Stability against breakup of charges (−2, −1, +2, −1, +2) of masses (10, 3, 1.5, 1.5, 1) in a plane

Five point charges move in a continuous plane, with H = Σ pᵢ²/2mᵢ + Σᵢ<ⱼ qᵢqⱼ/rᵢⱼ and ħ = 1. Particles 1 to 5 have charges −2, −1, +2, −1, +2 and masses 10, 3, 1.5, 1.5, 1. E is the bottom of the spectrum, at zero total momentum. Labels such as 13 name groups of particles. Is there a bound state, and by how much?

All bounds are rounded outwards (lower ones down, upper ones up), with T rounded up. Percentages come from the printed numbers and, except the first trial function's, are rounded down.

By the HVZ theorem the continuum starts at the lowest breakup into two fragments. A trial energy proves binding only against lower bounds on those. A fragment with no attraction counts as 0, and a pair with attraction −g/r and ν = 1/mᵢ + 1/mⱼ has −2g²/ν. Triples are bounded below by a verified local energy (Barta) or by their pairs, and quadruples by a splitting into triples. Upper bounds come from Gaussians or from their own breakups. Rounded outwards:
13: g = 4, ν = 23/30, energy [−41.740, −41.739]
15: g = 4, ν = 1.1, energy [−29.091, −29.090]
23: g = 2, ν = 1, energy −8
25: g = 2, ν = 4/3, energy −6
34: g = 2, ν = 4/3, energy −6
45: g = 2, ν = 5/3, energy −4.8
123: [−41.921, −41.740], not shown to be below its pair 13
125: [−29.272, −29.105], at least 0.048% below its pair 15
134: [−41.869, −41.739], not shown to be below its pair 13
135: [−42.397, −42.190], at least 1.0% below its pair 13
145: [−29.200, −29.090], not shown to be below its pair 15
234: [−10.824, −10.770], at least 34% below its pair 23
235: [−8.014, −8.000], not shown to be below its pair 23
245: [−8.446, −8.413], at least 40% below its pair 25
345: [−6.012, −6.000], not shown to be below its pair 34
1234: [−41.877, −41.740]
1235: [−55.828, −49.864]
1245: [−29.264, −29.105]
1345: [−51.914, −47.926]
2345: [−14.798, −12.800]

The breakups are:
fragments | their charges | energy
245 + 13 | 0, 0 | [−50.186, −50.152]
1235 + 4 | +1, −1 | [−55.828, −49.864]
1345 + 2 | +1, −1 | [−51.914, −47.926]
134 + 25 | −1, +1 | [−47.869, −47.739]
123 + 45 | −1, +1 | [−46.721, −46.540]
135 + 24 | +2, −2 | [−42.397, −42.190]
1234 + 5 | −2, +2 | [−41.877, −41.740]
234 + 15 | 0, 0 | [−39.915, −39.860]
145 + 23 | −1, +1 | [−37.200, −37.090]
125 + 34 | −1, +1 | [−35.272, −35.105]
1245 + 3 | −2, +2 | [−29.264, −29.105]
2345 + 1 | +2, −2 | [−14.798, −12.800]
235 + 14 | +3, −3 | [−8.014, −8.000]
345 + 12 | +3, −3 | [−6.012, −6.000]
124 + 35 | −4, +4 | 0
The threshold is in [−55.828, −50.152]. If the lowest breakup has oppositely charged fragments, their 1/r tail binds them. So it's enough to get below the breakups whose fragments aren't oppositely charged, which lie at or above −50.186 (245 + 13).

A first trial function is exp(−Σ aᵢⱼrᵢⱼ²), with a₁₃ = 43, a₁₅ = 0.14, a₂₃ = 0.058, a₂₅ = 3.1, a₃₄ = 0.043, a₄₅ = 0.99 and the rest zero. Its kinetic energy is Σaν ≈ (43 × 23/30 + 0.14 × 1.1 + 0.058 × 1 + 3.1 × 4/3 + 0.043 × 4/3 + 0.99 × 5/3) ≈ 39.0. Each ⟨1/r⟩ is √(2π/Ω), where Ω is the pair's resistance in a network of conductances aᵢⱼ: Ω₁₂ = 4.367, Ω₁₃ = 0.02322, Ω₁₄ = 4.829, Ω₁₅ = 4.203, Ω₂₃ = 4.371, Ω₂₄ = 1.287, Ω₂₅ = 0.3181, Ω₃₄ = 4.832, Ω₃₅ = 4.207, Ω₄₅ = 0.9753. The potential energy is 2 × 1.199 − 4 × 16.45 + 2 × 1.141 − 4 × 1.223 − 2 × 1.199 + 2.210 − 2 × 4.444 − 2 × 1.140 + 4 × 1.222 − 2 × 2.538 ≈ −77.6. The total, about −38.6, is 31% short of −55.828.

Sums of such Gaussians, with every aᵢⱼ locally optimized as a random search adds terms, under a growing cap on their widths, give in ball arithmetic the upper bounds U. Margins are relative, and rounded down.
Gaussians | U | margin below −55.828 | below −50.152 (no proof) | seconds
1 | −38.9 | −30.4% | −22.5% | 0.07
4 | −48.1 | −13.9% | −4.10% | 0.3
12 | −49.7 | −11.0% | −0.902% | 1.0
35 | −52.141 | −6.61% | 3.96% | 2.0
100 | −52.580 | −5.82% | 4.84% | 5.3
300 | −52.681 | −5.64% | 5.04% | 22

U first passes −50.186 with 35 Gaussians, so the system is bound. But U doesn't get below −55.828, so no least binding energy is proved. A separate splitting of H into triples gives E ≥ −64.03, so the binding energy is at most 13.9.

In the last trial state (⟨1/r⟩ is rounded so as to raise the energy, and ⟨r⟩ is uncertified):
pairs | qᵢqⱼ | ⟨1/r⟩ | ⟨r⟩ | ⟨r⟩ of the pair alone
12 | +2 | 5.0823 | 0.304 | –
13 | −4 | 18.542 | 0.115 | 0.0958
14 | +2 | 3.7325 | 0.438 | –
15 | −4 | 8.1520 | 0.270 | 0.138
23 | −2 | 5.8138 | 0.311 | 0.250
24 | +1 | 3.1119 | 0.504 | –
25 | −2 | 6.0330 | 0.312 | 0.333
34 | −2 | 4.0547 | 0.444 | 0.333
35 | +4 | 5.2994 | 0.310 | –
45 | −2 | 4.3593 | 0.439 | 0.417
Its potential energy is thus V ≤ −105.35, and its kinetic energy is found to be T ≤ 55.881/m₁ + 7.3346/m₂ + 45.816/m₃ + 3.1633/m₄ + 11.997/m₅. For other masses the same state, best dilated, gives E ≤ −V²/(4T). That proves binding if it's below each breakup whose fragments don't have opposite charges, since a 1/r tail binds any that do. For a fragment of three or more, lighter particles keep the lower bound, and ones f times as heavy at worst multiply it by f. For example:
change | T | E ≤ | those breakups ≥ | verdict
m₁ × 0.8 | 54.080 | −51.30 | −48.87 (13 + 245) | bound
m₁ × 1.25 | 51.566 | −53.80 | −51.31 (13 + 245) | bound
m₂ × 0.8 | 53.295 | −52.06 | −50.19 (13 + 245) | bound
m₂ × 1.25 | 52.194 | −53.16 | −52.30 (13 + 245) | bound
m₃ × 0.8 | 60.319 | −45.99 | −42.74 (13 + 245) | bound
m₃ × 1.25 | 46.575 | −59.57 | −58.98 (13 + 245) | bound
m₄ × 0.8 | 53.211 | −52.14 | −50.19 (13 + 245) | bound
m₄ × 1.25 | 52.262 | −53.09 | −52.30 (13 + 245) | bound
m₅ × 0.8 | 55.683 | −49.82 | −50.19 (13 + 245) | undecided
m₅ × 1.25 | 50.284 | −55.17 | −52.30 (13 + 245) | bound